Free energy of the spin-½ XXZ model on the square-kagome lattice with two types of bond at T = 12

The infinite square-kagome lattice has sites A to F in each cell (x,y). With a bare letter meaning cell 0, the bonds of type 1 are the translates of A–C, A–D, A–F(0,−1), B–C(1,0), B–E, B–F(0,−1), C–D, C–E(−1,0), D–F and E–F; those of type 2 are the translates of A–B and D–E. Each site has Pauli matrices X, Y, Z, and H is the sum of XᵢXⱼ + YᵢYⱼ + 4 ZᵢZⱼ over bonds of type 1 and (1/2) XᵢXⱼ + (1/2) YᵢYⱼ + 2 ZᵢZⱼ over bonds of type 2. Bound f = −T ln tr e^(−H/T) per site.

Bounds are rounded outwards (lower ones down, upper ones up). Gaps and their scale Δ come from the printed numbers, and Δ is rounded up.

Cover the lattice with copies of a tile of N sites. The product of their Gibbs states gives Nf ≤ −T ln tr e^(−H_tile/T) + ⟨cut bonds⟩ (Gibbs–Bogoliubov). For a lower bound, put bonds related by H's symmetries in one class, and divide each coupling in the tile by the share of its class that the tiles keep. H is then the mean of that tiling's symmetric images, and as f is concave in H, Nf is at least the scaled tile's free energy.

The tile 1 = B(−1,0), 2 = E(−1,0), 3 = A, 4 = C, 5 = D, 6 = F has the trace e^(3/2) + e^(1.32) + 2e^(1.31) + 2e^(1.25) + e^(1.24) + … ≈ 92.55, and the cut bonds average zero, so f ≤ −9.0554. It lacks a class of bond, and so gives no lower bound.

These are the bounds from the tiles found to keep the most squared coupling, with times that leave out that search.
N | bonds kept | f ≥ | f ≤ | time
6 | 7 of 12 | – | −9.0554 | 0.02 s
12 | 18 of 24 | −9.7786 | −9.1748 | 3 s

Now order the sites by y, then x, then letter. Give each a shield, a few earlier sites, and let h be its bonds to earlier sites. By strong subadditivity, f is at least the mean over sites of ⟨h⟩ − T[S(site and shield) − S(shield)]. Each term alone is at least −T ln λmax(R), where R is e^(−h/T) traced over the site.
A has the earlier neighbour F(0,−1), and R = 2.132. Its shield then grows by B(−1,0), E(−1,0), F(1,−1), F(−1,0).
B has the earlier neighbours A, F(0,−1), and R has eigenvalues 2.033, 2.067, 2.281 (×2). Its shield then grows by F(1,−1), B(−1,0), E(−1,0).
C has the earlier neighbours A, E(−1,0), B(−1,0), and R has eigenvalues 2.132 (×4), 2.240 (×2), 3.163 (×2). Its shield then grows by B, F(1,−1).
D has the earlier neighbours C, A, and R has eigenvalues 2.000, 2.071, 2.505 (×2). Its shield then grows by B, F(1,−1), F(−1,0).
E has the earlier neighbours D, B, and R has eigenvalues 2.033, 2.067, 2.281 (×2). Its shield then grows by F(1,−1), F(−1,0), F(2,−1).
F has the earlier neighbours E, D, and R has eigenvalues 2.000, 2.071, 2.505 (×2). Its shield then grows by F(−1,0), F(1,−1), F(−2,0).
So −2 ln(2.132 × 2.281 × 3.163 × 2.505 × 2.281 × 2.505) gives f ≥ −10.79. The Markov entropy decomposition instead minimizes that mean over density matrices that agree wherever their images under H's symmetries overlap, with shields grown to k sites. Its gap to the best tiling's f ≤ −9.1748 is given relative to Δ = 1.12, the most that the best lower bound lets f lie below −T ln 2.
k | unknown averages | f ≥ | gap/Δ | time
1 | 25 | −9.4948 | 29% | 0.2 s
2 | 27 | −9.4914 | 28% | 0.3 s
3 | 81 | −9.4317 | 23% | 0.4 s
4 | 324 | −9.4297 | 23% | 0.8 s
5 | 1359 | −9.4294 | 23% | 6 s

These are some uncertified averages in the density matrices that attain those bounds.
average | k = 1 | k = 2 | k = 5
⟨XX⟩ on A, C | −0.094 | −0.089 | −0.090
⟨ZZ⟩ on A, C | −0.269 | −0.269 | −0.227
⟨XX⟩ on A, D | −0.088 | −0.089 | −0.093
⟨ZZ⟩ on A, D | −0.191 | −0.194 | −0.229
⟨XX⟩ on A, F(0,−1) | −0.099 | −0.098 | −0.100
⟨ZZ⟩ on A, F(0,−1) | −0.264 | −0.264 | −0.276
⟨XX⟩ on A, B | −0.043 | −0.043 | −0.035
⟨ZZ⟩ on A, B | −0.107 | −0.106 | −0.065
⟨ZZ⟩ on A, B(−1,0) | 0.348 | 0.078 | 0.050

For comparison, the high-temperature series −T ln 2 − (63/4)T⁻¹ + (157/6)T⁻² + (8291/96)T⁻³ is no bound. It is set beside the bounds on f here.
T | k = 3 ≥ | tiles ≤ | series
48 | −33.589 | −33.518 | −33.587
24 | −17.245 | −17.109 | −17.240
12 | −9.432 | −9.174 | −9.399
6 | −6.009 | −5.548 | −5.657
3 | −4.767 | −4.018 | −1.223